Eight neutrons in the 0j15/2 shell with an attraction in J = 2 pairs alone: bounds on the lowest I = 25 level

Eight neutrons occupy one j = 15/2 orbit, a finite basis of 16 states. In MeV,
H = −n₂,
where n_J counts the pairs of angular momentum J = 0, 2, …, 14. The lowest level thus has as many J = 2 pairs as its quantum numbers permit. Bound E, the lowest of the four levels with total spin I = 25.

Bounds are rounded outwards (lower ones down, upper ones up), and the certificate's collected terms down. Gaps and percentages come from the printed numbers.

⟨H⟩ depends only on the mean n_J ≥ 0, so minimizing it under any conditions that every state obeys bounds E from below. There are 8·7/2 = 28 pairs, so E ≥ 28·(−1) = −28. Written as a sum over pairs, I² fixes X = 6 n₂ + 20 n₄ + 42 n₆ + 72 n₈ + 110 n₁₀ + 156 n₁₂ + 210 n₁₄ at I(I + 1) + 8·6·j(j + 1) = 650 + 3060 = 3710. These sum rules give −10.64, at n₂ ≈ 10.64 and n₁₄ ≈ 17.36.

The square of the rank-k multipole operator (k = 2, …, 15) can't be negative. Recoupled into pairs, it is G_k = 8 + 2 Σ R_k(J) n_J ≥ 0, with R_k(J) = −16{15/2 15/2 J; 15/2 15/2 k} (a 6j symbol). With v particles unpaired (the seniority), the quasi-spin Casimir gives n₀ = (8 − v)(10 − v)/32. The levels divide into 2 with v = 6 and 2 with v = 8, so n₀ ≤ 1/4.

Of these 15 inequalities the minimum violates five. Each step imposes the violated one that raises the bound most. Only the closest runners-up are named, and bounds come from the unrounded minima.
1. G₃ = 8 − (881790 n₀ + 642694 n₂ + 194470 n₄ − 236642 n₆ − 400722 n₈ − 164970 n₁₀ + 294294 n₁₂ + 248430 n₁₄)/440895 is −17.3 there. Imposing G₃ ≥ 0 gives E ≥ −5.01, at n₂ ≈ 5.01, n₈ ≈ 8.32 and n₁₄ ≈ 14.67. In its place, G₁₅ (which was −6.6) would give −5.83, G₅ (which was −15) would give −8.11 and G₁₀ (which was −2.5) would give −9.79.
2. G₅ = 8 − (25194 n₀ + 9386 n₂ − 8758 n₄ − 7462 n₆ + 6738 n₈ + 4914 n₁₀ − 9438 n₁₂ + 11154 n₁₄)/12597 is −13.2 there. Imposing G₅ ≥ 0 gives E ≥ −3.17, at n₂ ≈ 3.162, n₈ ≈ 7.791, n₁₂ ≈ 8.330 and n₁₄ ≈ 8.717. In its place, G₁₂ (which was −2.5) would give −4.53, G₄ (which was −2.7) would give −4.91 and G₈ (which was −1.8) would give −4.94.
3. G₈ = 8 + (965770 n₀ − 215878 n₂ − 150190 n₄ + 305762 n₆ − 313158 n₈ + 293930 n₁₀ − 359086 n₁₂ − 72670 n₁₄)/482885 is −5.97 there. Imposing G₈ ≥ 0 gives E ≥ −3.14, at n₂ ≈ 3.1311, n₈ ≈ 4.4969, n₁₀ ≈ 5.0521, n₁₂ ≈ 7.5086 and n₁₄ ≈ 7.8113. In its place, G₁₂ (which was −0.76) would give −3.14.
Now all 15 hold. For a certificate, subtract the conditions with rounded multipliers, collect terms, and give all 28 pairs the lowest coefficient:
H ≥ H − 0.309 G₃ − 0.1417 G₅ − 0.005132 G₈ − 0.003638 (X − 3710)
≥ 9.8503 + 0.8911 n₀ − 0.4636 n₂ − 0.0334 n₄ − 0.4059 n₆ − 0.4637 n₈ − 0.4637 n₁₀ − 0.4637 n₁₂ − 0.4637 n₁₄
≥ 9.8503 − 28·0.4637 ≥ −3.14.
Leaving out one group at a time, the linear program falls to −9.43 without the odd-rank G_k and to −3.17 without the even-rank G_k, and can spare seniority.

Trial states in this sector bound E from above. The best I = 25 vector in 15 determinants (6 ms), with n_J ≈ 0, 1.25, 1.22, 2.60, 3.51, 4.40, 5.97, 9.05, gives E ≤ −1.25. (A state of greatest G₂ does as well, to two decimals.) The best vector's excess of 1.89 MeV over −3.14 comes from the certificate's terms (multiplier times value in the unrounded state), led by 0.309·2.79 for G₃ (46%), 0.4303·1.22 for n₄ (28%), 0.1417·2.31 for G₅ (17%) and 0.0578·2.60 for n₆ (8%).

For O of the form a†a†a† (T1) or a†a†a (T2), the three-body terms of O†O + OO† ≥ 0 cancel, which leaves 40 matrix conditions on the n_J, of size ≤ 8. Step 3 violates 23, above all T2 at rank 9/2. That one implies −14 n₀ − 77 n₂ + 107 n₄ + 103 n₆ − 37 n₈ − 15 n₁₀ + 57 n₁₂ − 41 n₁₄ ≥ 0, where step 3 has −376, and this cut alone gives −2.73. With all 40, a minimum (uncertified) has n_J ≈ 0.002, 1.83, 1.16, 2.44, 3.17, 3.93, 6.22, 9.25.
conditions | E ≥ | gap | time
sum rules | −10.64 | 939% | <1 ms
linear program | −3.14 | 189% | 1 ms
+ T1 | −2.47 | 122% | 20 ms
+ T2 | −1.84 | 59% | 60 ms
Gaps to the upper bound are shares of the 1 MeV spread of the pair energies. So −1.84 ≤ E ≤ −1.25 MeV, with the lower bound from the T2 row, whose own certificate isn't printed.

Nearby spins have these numbers of levels, two lower bounds and upper bound.
I | levels | linear program | + T1, T2 | E ≤
21 | 10 | −3.78 | −2.43 | −1.60
22 | 10 | −3.63 | −2.29 | −1.65
23 | 6 | −3.48 | −2.14 | −1.30
24 | 7 | −3.32 | −1.99 | −1.49
25 | 4 | −3.14 | −1.84 | −1.25
26 | 4 | −2.95 | −1.67 | −1.17
27 | 2 | −2.75 | −1.50 | −0.50
28 | 2 | −2.55 | −1.33 | −1.17
A further trial vector, of unrestricted spin, puts the ground state at or below −3.27. Run on all 32 possible spins, listed or not, the linear program leaves I ≤ 24 for it, the least bound among the rest being −3.14 at I = 25. Adding T1 and T2 leaves I ≤ 13, the least bound among the rest being −3.22 at I = 14.